A screened interlayer exciton in a magnetic field

For layers 0.5 apart with screening length r₀ = 10, the attraction is modelled as v = ∫₀^∞ e^(−t) dt/√(r² + 0.25 + 100t²). In excitonic units the relative motion in the continuum plane has H = −½∇² + V, with V = −v + 0.00125r² for equal masses and zero pseudomomentum in a field B = 0.1. Enclose E, the lowest level with angular momentum m = 2.

Bounds are rounded outwards (lower ones down, upper ones up), and coefficients so as to lower each tangent and raise the parabola. Gaps and percentages come from the printed numbers.

On radial functions, with measure r dr, H = −½(d²/dr² + (1/r)d/dr) + 2/r² + V. Near 0, v ≈ 0.3159, and far out v ≈ 1/r − (801/8)/r³. Since V ≥ −1/r, the Coulomb level with no nodes, n = 5/2, gives E ≥ −1²/(2·2.5²) = −2/25. V is convex in 1/r, so it lies above its tangent at r = 6.4, 0.1158 − 1.065/r. Hence E ≥ 0.1158 − 1.065²/(2·2.5²) ≥ 0.025. V is concave in r², so it lies below the parabola −0.127 + 0.001883r² that touches at r = 7. Its frequency is ω = √0.003766, so E ≤ −0.127 + 3ω ≤ 0.0572.

The positive function ψ = r² (r + 57)^(193.8) exp(−3.463r) has
  Hψ/ψ = V − 5.9961845 + 0.1575/r + 679.6294/(r + 57) − 18682.32/(r + 57)².
Interval arithmetic shows that this exceeds 0.049 everywhere, so by Barta's theorem E does too.
Some values, each from the unrounded v:
r | r·v | V | tangent | parabola | Hψ/ψ
0.2 | 0.0618 | −0.309 | −5.21 | −0.127 | 0.654
0.7 | 0.185 | −0.264 | −1.41 | −0.126 | 0.132
2 | 0.374 | −0.182 | −0.417 | −0.119 | 0.0526
3 | 0.466 | −0.144 | −0.239 | −0.110 | 0.0498
5 | 0.591 | −0.0869 | −0.0972 | −0.0799 | 0.0501
7 | 0.672 | −0.0348 | −0.0363 | −0.0347 | 0.0496
10 | 0.754 | 0.0496 | 0.00930 | 0.0613 | 0.0511
20 | 0.881 | 0.456 | 0.0626 | 0.626 | 0.143
30 | 0.930 | 1.09 | 0.0803 | 1.57 | 0.447

Temple's E ≥ ⟨H⟩ − variance/(ρ − ⟨H⟩) needs a floor ρ under all but one level of m = 2. The tangent at r = 7.8, with n = 7/2, gives 0.1982 − 1.652²/(2·3.5²) ≥ 0.0868. Counting nodes in a staircase below V gives ρ = 0.156. The trial φ = r² (1 + 0.56r)exp(−0.56r) has Hφ = r² (0.9408 − 0.087808r)exp(−0.56r) + Vφ, so ⟨H⟩ ≈ 0.09408 − 0.10453 + 0.06457 = 0.05412, the first term being kinetic, with variance 0.00104. Subtracting 0.00104/0.102 gives E ≥ 0.043.

Lehmann's and Ritz's bounds from r² (1 + αr)exp(−αr), with a geometric sequence of α chosen afresh in each row. The moments (uncertified) are Ritz's, and the variance is that of the mixture with the highest Temple bound. Gaps are relative to the last ⟨v⟩.
functions | first α | ratio | ⟨r⟩ | ⟨v⟩ | variance | lower | upper | gap/⟨v⟩ | seconds, given the α
1 | 0.56 | – | 6.73 | 0.105 | 0.0010 | 0.043 | 0.055 | 0.12 | 0.007
2 | 0.63 | 1.3 | 6.77 | 0.103 | 3.2e-4 | 0.0484 | 0.0514 | 0.029 | 0.009
3 | 0.75 | 1.2 | 6.63 | 0.104 | 1.8e-4 | 0.0493 | 0.0505 | 0.012 | 0.01
5 | 0.6 | 1.2 | 6.67 | 0.103 | 2.1e-5 | 0.05006 | 0.05019 | 0.0013 | 0.01
8 | 0.5 | 1.2 | 6.67 | 0.103 | 8.6e-7 | 0.0501595 | 0.0501665 | 6.8e-5 | 0.02
12 | 0.3 | 1.2 | 6.67 | 0.103 | 2.4e-7 | 0.0501634 | 0.0501656 | 2.1e-5 | 0.03
17 | 0.2 | 1.2 | 6.67 | 0.103 | 5.1e-9 | 0.050165304 | 0.050165351 | 4.6e-7 | 0.04

So 0.050165304 ≤ E ≤ 0.050165351. Half of the variance comes from r < 6.4 with one function, and from r < 13 with 17. Relative to ⟨v⟩, the earlier lower bounds fall short of the best upper one by 126% (Coulomb), 24% (tangent) and 1.1% (Barta).

Some low levels:
m, level | tangent | parabola | lower | upper
0, 1 | −0.1533 | −0.0888 | −0.11243 | −0.11242
1, 1 | −0.045 | −0.0077 | −0.01912 | −0.01910
0, 2 | −0.045 | 0.0572 | 0.03344 | 0.03345
2, 1 | 0.025 | 0.0572 | 0.05016 | 0.05017
1, 2 | 0.025 | 0.1166 | 0.09905 | 0.09907
0, 3 | 0.025 | 0.1733 | 0.14958 | 0.14969
So 2p lies at least 0.0525 below 2s.